Lowest level of a nonomino with free and hard walls

· · A B ·
C D E F G
H · · I ·

In the union of these 9 unit squares, a particle has the energy ∫|∇ψ|² + ∮αψ², so that ∂ψ/∂n + αψ = 0 on the boundary. Here α = ∞ (hard, ψ = 0) along the top of CD; and α = 0 (free, or Neumann) on every other wall. Bound the lowest eigenvalue λ, in the continuum. Which shared edges matter most to the lower bound?

Bounds are rounded outwards (lower ones down, upper ones up). Gaps and losses come from the printed bounds.

Along a straight run of squares, the energy per unit probability is at least the lowest level of an interval with the same length and end coefficients.

direction | runs | length | α at the ends | level ≥
along x | AB | 2 | 0, 0 | 0
along x | CDEFG | 5 | 0, 0 | 0
along x | H, I | 1 | 0, 0 | 0
along y | AE | 2 | 0, 0 | 0
along y | BFI | 3 | 0, 0 | 0
along y | CH | 2 | 0, ∞ | 0.616
along y | D | 1 | 0, ∞ | 2.467
along y | G | 1 | 0, 0 | 0

No square's two runs are cheaper than A's, so slicing gives only λ ≥ 0.

From above, try a piecewise bilinear ψ with these corner values:

 ·  · 10 11 14  ·
 0  0  0 12 17 20
 1  1  5 14 18 20
 1  1  · 19 18  ·

Summed over A to I, ∫|∇ψ|² = (496 + 124 + 6 + 94 + 744 + 136 + 40 + 0 + 76)/6 = 286 and ∫ψ² = (2668 + 6622 + 12 + 124 + 2532 + 8440 + 12676 + 36 + 10744)/36 = 7309/6. So λ ≤ 1716/7309 ≤ 0.2348.

Hersch's method gives each shared edge its own number p, and adds p∫ψ² over that edge to the energy on one side and −p∫ψ² on the other, which changes nothing in total. Each square then separates into intervals with these Robin coefficients at their ends (α at walls), and λ is at least the lowest square's level. The table gives each interval's two coefficients and its ground state, with rounded constants and coordinates measured within the square, and adds up the exact levels, each rounded down.

square | x ends: ground state | y ends: ground state | level ≥
A | (0, −0.17): cosh(0.424x) | (0.32, 0): cos(0.537(1−y)) | −0.181 + 0.288 = 0.107
B | (0.17, 0): cos(0.401(1−x)) | (−0.05, 0): cosh(0.225(1−y)) | 0.160 − 0.051 = 0.109
C | (0, −1.31): cosh(1.46x) | (−0.11, ∞): sin(1.50(1−y)) | −2.131 + 2.242 = 0.111
D | (1.31, −1.52): cosh(1.53x + 1.3) | (0, ∞): cos(πy/2) | −2.345 + 2.467 = 0.122
E | (1.52, −0.34): sin(0.687x + 0.42) | (0, −0.32): cosh(0.598y) | 0.471 − 0.358 = 0.113
F | (0.34, −0.11): cos(0.423x − 0.68) | (−0.11, 0.05): cosh(0.259(1−y) + 0.20) | 0.178 − 0.067 = 0.111
G | (0.11, 0): cos(0.326(1−x)) | (0, 0): 1 | 0.106
H | (0, 0): 1 | (0, 0.11): cos(0.326y) | 0.106
I | (0, 0): 1 | (0, 0.11): cos(0.326y) | 0.106

Hence λ ≥ 0.106, set by G, H and I. Subdividing tightens this. Each row below uses the optimal p on its grid for the lower bound, and Rayleigh–Ritz with piecewise biquadratic functions for the upper one. Graded parts grow as 1:3:5:… from both ends.

parts per side | numbers p | functions | lower | upper | gap/upper | time
1 | 9 | 50 | 0.108 | 0.187 | 42% | 8 ms
2 equal | 54 | 172 | 0.125 | 0.176 | 29% | 20 ms
4 graded | 252 | 632 | 0.142 | 0.166 | 14% | 30 ms
8 graded | 1080 | 2416 | 0.1511 | 0.1610 | 6.1% | 0.1 s
16 graded | 4464 | 9440 | 0.1553 | 0.1594 | 2.6% | 0.5 s

The undivided squares give 0.1089 with optimal p. Here one edge at a time is held at p = 0, a plain Neumann cut, and the others are re-optimized.

edge | size of its best p | λ ≥ | loss
C–H or F–G or F–I | 0.11 | 0 | 0.1089
D–E | 1.52 | 0 | 0.1089
E–F | 0.34 | 0.0769 | 0.0320
A–E | 0.32 | 0.0846 | 0.0243
A–B | 0.17 | 0.0979 | 0.0110
C–D | 1.31 | 0.1051 | 0.0038
B–F | 0.05 | 0.1074 | 0.0015